A two-dimensional donor in a disc with a magnetic field: local-energy bounds

In effective atomic units, H = ½(−i∇ + A)² − 1/r acts in the 2D continuum region r < 3, with ψ = 0 at r = 3. The vector potential A_φ = 0.125r describes a uniform field B = 0.25. States go as e^(imφ). Bound E, the second level with m = 0, from both sides. Levels are counted within that sector.

Bounds are rounded outwards (lower ones down, upper ones up). Gaps and shortfalls come from the printed numbers.

Here ½(m/r + A_φ)² = 0.0078125r². The term 0.0078125r² is at least 0. Removing the wall at r = 3 lowers every level, to the Coulomb level n = 3/2, so E ≥ −1²/(2·1.5²) ≥ −0.2223.

Put r = 3x and write the radial function as f(x). On 0 < x < 1,
  Hf = [−64x f″ − 64f′ − (384 − 81x³)f]/(1152x).
The boundary condition is f(1) = 0. Any such f with one simple node and a bounded local energy e = Hf/f is the second eigenfunction of H − e, with eigenvalue 0, so E lies between the extremes of e. The node is put at x = 3/13. For e to stay finite, f needs f′(0) = −6f(0) (the cusp), f″(1) = −f′(1) and f″(3/13) = −(13/3)f′(3/13).

Degree 5 allows:
  f = (1 − x)(3 − 13x)(81 − 54x − 15x² + 13x³) = 243 − 1458x + 1872x² − 423x³ − 403x⁴ + 169x⁵,
  f′ = −1458 + 3744x − 1269x² − 1612x³ + 845x⁴,
  f″ = 3744 − 2538x − 4836x² + 3380x³,
  1152x·Hf = 80640x − 475200x² + 594787x³ − 233746x⁴ + 86736x⁵ − 34263x⁶ − 32643x⁷ + 13689x⁸,
  e = (26880 − 15040x + 1569x² − 4374x³ − 1215x⁴ + 1053x⁵)/(93312 − 62208x − 17280x² + 14976x³).
Expand both polynomials in x^j(1 − x)^(5 − j):
j | numerator | denominator | ratio
0 | 26880 | 93312 | 0.2881
1 | 119360 | 404352 | 0.2952
2 | 210209 | 667008 | 0.3152
3 | 178893 | 523008 | 0.3420
4 | 68984 | 195840 | 0.3522
5 | 8873 | 28800 | 0.3081
The denominators are positive, so f has no other zero and e is a weighted mean of the ratios. Rows 0 and 4, rounded outwards, prove 0.2880 ≤ E ≤ 0.3523. Subdivision sharpens that to 0.2880 ≤ E ≤ 0.3355, with e least at x = 0.

The next level in the sector is Δ ≈ 2.27 higher. Polynomials that share a numerical solution's node, near x = 0.2298, are fitted to flatten e about its energy. Checked exactly, they give:
degree | lower | upper | gap/Δ | seconds
7 | 0.3217 | 0.3235 | 7.9e-4 | 0.01
9 | 0.322576 | 0.322600 | 1.1e-5 | 0.02
11 | 0.32258847 | 0.32258870 | 1.0e-7 | 0.07

At E ≈ 0.3226 the eigenfunction's series begins 1 − 6x + 7.55x² − 1.16x³ − 2.22x⁴ + 0.500x⁵, and f/243 begins 1 − 6x + 7.70x² − 1.74x³ − 1.66x⁴ + 0.695x⁵. The printed f of degree 5 has ⟨r⟩ ≈ 1.648, against 1.645 for the eigenfunction (both uncertified). Its bounds are 0.021 Δ apart, while its mean energy is only 1.4e-5 Δ above E (from unrounded values). With the node held at 3/13, the fit of degree 11 gives only 0.284 ≤ E ≤ 0.329, a gap of 0.020 Δ. The comparison bound falls short of the best upper bound by 0.24 Δ (free atom).

Local-energy bounds on the same level with ∂ψ/∂r = −σψ at r = 3:
σ | lower | upper
0 | −0.2679 | −0.2678
0.3 | −0.1574 | −0.1573
3 | 0.1659 | 0.1660
∞ (ψ = 0) | 0.3225 | 0.3226
The level crosses zero between σ = 0.3 and 3.